A copper complex with 14 nuclei, in a field

An electron spin 1/2 has H = 200 Sᶻ + Σ A S·I (model values, MHz) with 1 × ⁶³Cu (I = 3/2, A = 30), 4 × ³¹P (I = 1/2, A = 12), 8 × ¹H (I = 1/2, A = −8) and 1 × ³¹P (I = 1/2, A = −15). Bound the lowest energy E at M = Sᶻ + Σ Iᶻ = −11/2, −1/2 and 5/2.

Bounds are rounded outwards (lower ones down, upper ones up), and the pieces' minima and the coefficients in Hψ/ψ are rounded down. Gains and percentages come from the printed bounds.

A star of bonds has no sign problem, so by Perron–Frobenius each group's total spin K is maximal in the lowest state, K = (3/2, 2, 4, 1/2). Give each a piece A S·K + βSᶻ − μm, with m = Sᶻ + Kᶻ. These sum to H − μM if Σβ = 200 + 3μ, and then E ≥ μM + the sum of their minima. Their lower Breit–Rabi levels are −A/4 − μm − ½√(A²(K+½)² + 2Aβm + β²), or AK/2 ± β/2 − μm in the stretched states m = ±(K+½). With μ = 0, β = (140, 60, 0, 0) gives E ≥ −96.382 − 43.805 − 16.000 − 3.750 = −159.937 at every M.

Barta's bound is E ≥ min Hψ/ψ for any ψ > 0, with the off-diagonal elements made negative. View a group as 2K qubits with n up, and take ψ = Π zⁿ. To the diagonal energy, flip-flops add −Σ|A|z(2K − n)/2 with the electron up, and −Σ|A|n/(2z) with it down.

M = −11/2. The basis state Sᶻ = −1/2, Kᶻ = (3/2, −2, −4, −1/2) gives E ≤ −(200 + 30×3/2 − 12×2 + 8×4 + 15×1/2)/2 = −130.25. With μ = −13 the minima are:
  A = 30, β = 184.66, at m = 1: −7.5 + 13 − ½√(60² + 11079.6 + 184.66²) ≥ −104.930
  A = 12, β = 31.57, at m = −3/2: −3 − 19.5 − ½√(30² − 1136.52 + 31.57²) ≥ −36.286
  A = −8, β = −37.47, at m = −9/2 (stretched): −16 + 18.735 − 58.5 ≥ −55.765
  A = −15, β = −17.76, at m = 0: 3.75 − ½√(15² + 17.76²) ≥ −7.874
So E ≥ −104.930 − 36.286 − 55.765 − 7.874 + 71.5 = −133.355. With z = (4.4, 0.48, 0.18, 0.56), Hψ/ψ is at least:
  electron up, Σn = 2: −134.23 + 81n₁ + 8.88n₂ − 3.28n₃ − 3.3n₄, least at (0, 0, 1, 1): −140.81
  electron down, Σn = 3: −85.25 − 18.41n₁ − 18.5n₂ − 18.223n₃ − 5.893n₄, least at (0, 3, 0, 0): −140.75
So E ≥ −140.81 by Barta. Diagonalizing 25 states certifies [−133.3111, −133.3110], with ⟨Kᶻ⟩ ≈ (1.45, −1.97, −3.99, −0.50).

M = −1/2. The basis state Sᶻ = −1/2, Kᶻ = (3/2, 2, −3, −1/2) gives E ≤ −(200 + 30×3/2 + 12×2 + 8×3 + 15×1/2)/2 = −150.25. With μ = 2 the minima are:
  A = 30, β = 117, at m = 1: −7.5 − 2 − ½√(60² + 7020 + 117²) ≥ −87.457
  A = 12, β = 50, at m = 3/2: −3 − 3 − ½√(30² + 1800 + 50²) ≥ −42.056
  A = −8, β = 34, at m = −9/2 (stretched): −16 − 17 + 9 ≥ −24.000
  A = −15, β = 5, at m = −1 (stretched): −3.75 − 2.5 + 2 ≥ −4.250
So E ≥ −87.457 − 42.056 − 24.000 − 4.250 − 1 = −158.763. With z = (3.06, 3.06, 2.16, 1.4), Hψ/ψ is at least:
  electron up, Σn = 7: −205.51 + 60.9n₁ + 24.36n₂ + 4.64n₃ + 3n₄, least at (0, 0, 6, 1): −174.67
  electron down, Σn = 8: −85.25 − 19.902n₁ − 7.961n₂ + 2.148n₃ + 2.142n₄, least at (3, 4, 0, 1): −174.658
So E ≥ −174.67 by Barta. Diagonalizing 79 states certifies [−153.7011, −153.7010], with ⟨Kᶻ⟩ ≈ (1.48, 1.99, −3.00, −0.49).

M = 5/2. The basis state Sᶻ = −1/2, Kᶻ = (3/2, 2, 0, −1/2) gives E ≤ −(200 + 30×3/2 + 12×2 + 15×1/2)/2 = −138.25. With μ = 3.3 the minima are:
  A = 30, β = 90.9, at m = 1: −7.5 − 3.3 − ½√(60² + 5454 + 90.9²) ≥ −76.597
  A = 12, β = 37.7, at m = 3/2: −3 − 4.95 − ½√(30² + 1357.2 + 37.7²) ≥ −38.276
  A = −8, β = 72.1, at m = −3/2: 2 + 4.95 − ½√(36² + 1730.4 + 72.1²) ≥ −38.396
  A = −15, β = 9.2, at m = −1 (stretched): −3.75 − 4.6 + 3.3 ≥ −5.050
So E ≥ −76.597 − 38.276 − 38.396 − 5.050 + 8.25 = −150.069. With z = (3.1, 4, 8.5, 1.9), Hψ/ψ is at least:
  electron up, Σn = 10: −436.5 + 61.5n₁ + 30n₂ + 30n₃ + 6.75n₄, least at (0, 4, 5, 1): −159.75
  electron down, Σn = 11: −85.25 − 19.839n₁ − 7.5n₂ + 3.529n₃ + 3.552n₄, least at (3, 4, 4, 0): −160.651
So E ≥ −160.651 by Barta. Diagonalizing 67 states certifies [−142.822, −142.821], with ⟨Kᶻ⟩ ≈ (1.48, 1.99, −0.01, −0.47).

Each bound's distance from the upper end of E's enclosure, relative to that end's gain below the basis state. The last two bounds optimize a log ψ that is quadratic in the n's:
M | gain | pieces | Barta | quadratic, lower | quadratic, upper
−11/2 | 3.061 | 1.4% | 245% | −133.3120 (0.033%) | −133.3108 (<0.01%)
−1/2 | 3.451 | 147% | 608% | −155.04 (39%) | −153.6981 (0.084%)
5/2 | 4.571 | 159% | 390% | −144.48 (36%) | −142.809 (0.26%)